Closed-walk bounds for the Γ-matrix Kitaev model on the honeycomb lattice with third-neighbour bonds, K = (3, 2)

Eight-level systems, each with seven anticommuting Hermitian matrices Γ that square to 1, sit on the infinite honeycomb lattice with third-neighbour bonds. Its 2D cell has two sites (A1, A2), and A2(−1,0) is A2 shifted by (−1,0) cells. Each cell's six bonds form two symmetry classes:
class 1, K₁ = 3: A1–A2, A1–A2(−1,0), A1–A2(0,−1) (first neighbours, making a connected net)
class 2, K₂ = 2: A1–A2(1,−1), A1–A2(−1,1), A1–A2(−1,−1) (third neighbours, making separate nets)
A site uses a different Γ for each of its bonds in H = Σ K ΓᵢΓⱼ. Bound the ground-state energy per site, e, without assuming a flux sector.

Bounds are rounded outwards (lower ones down, upper ones up), and any percentage after “over” down. Gaps come from the printed bounds.

Kitaev's mapping turns H into free Majorana fermions with conserved bond signs uᵢⱼ = −uⱼᵢ = ±1. For the best signs, e = −⟨|ε|⟩/2, averaged over the eigenvalues ε of Mᵢⱼ = iKuᵢⱼ. Row sums show |ε| ≤ 15. The moments μₙ = ⟨εⁿ⟩ count closed walks, and odd loops cancel against their reverses. Let w₁, w₂ be the mean product of iu around these loops, from −1 (π flux) to 1:
w₁: A1–A2–A1(1,0)–A2(0,−1), six squares a cell
w₂: A1–A2(0,−1)–A1(1,0)–A2(1,−1), three squares a cell
With ΣK² = 39 at A1,
  μ₂ = 39
  μ₄ = 2751 + 1296w₁ + 432w₂
  μ₆ = 233259 + 243000w₁ + 84240w₂ + 122694v
where −1 ≤ v ≤ 1 averages the 83 further loops a cell that 6 steps can trace.

Cauchy–Schwarz gives e ≥ −√μ₂/2 ≥ −3.1225. An even polynomial that touches t = |ε| from above at 7 and 15 uses more:
  6493725 + 216511t² − 653t⁴ + t⁶ − 2236080t = (t − 7)²(t − 15)²(589 + 44t + t²) ≥ 0.
Averaging gives 2236080⟨|ε|⟩ ≤ 13374510 − 603288w₁ − 197856w₂ + 122694v, which is at most 14298348, at w₁ = −1, w₂ = −1 and v = 1. So e ≥ −1191529/372680 > −3.1972.

For a trial sector, take u = 1 along each bond as listed, but −1 on A1–A2(−1,0), repeated in every cell. Then w₁ = −1 and w₂ = 1, and this sector has μ₄ = 1887 and μ₆ = 103881. Hölder's inequality gives e ≤ −√(μ₂³/μ₄)/2 ≤ −2.8033, and polynomials under |ε| of degree 8 and 60 give −2.9660 and −3.0105. An uncertified band sum is −3.0107.

Any even polynomial above |ε| on [0, 15] bounds e from below once every loop is given its worst flux. A linear program picks one of each degree, and Sturm's theorem checks it. An entry keeps the bound of an earlier polynomial, of the same or a lower degree, where that is higher. The last two columns describe the uncertified optimum, and like the gap they use the loop relations.
degree | loop types | e ≥ | with loop relations | relative gap to −3.0105 | touches at t | w₁, w₂
2 | 0 | −3.1225 | −3.1225 | 3.7% | 6.2 | –
4 | 2 | −3.1225 | −3.0894 | 2.6% | 6.1, 15.0 | −1, 1
6 | 17 | −3.1225 | −3.0283 | 0.59% | 5.0, 8.2 | −0.97, 1
8 | 107 | −3.1225 | −3.0274 | 0.56% | 4.9, 8.1 | −0.93, 0.85
Two loops of type 1 merge into one of type 2, whose sign is their product. That relation requires −2w₁ − w₂ ≤ 1. Without the relations, the optimum at degree 4 has w₁ = −1 and w₂ = 0.15, which makes the left side 1.85.

The best lower bound is the table's entry for degree 8 with loop relations, from a separate polynomial that isn't printed. So −3.0274 ≤ e ≤ −3.0105. At degree 8 with the loop relations, w₁ ≥ −0.43 would force e ≥ −3.0100, so over 71% of those squares have π flux; and w₂ ≤ −0.13 would force e ≥ −3.0102, so over 43% of those squares have zero flux. The 0.0169 between the bounds is too wide for this energy argument to fix the sign of w₂.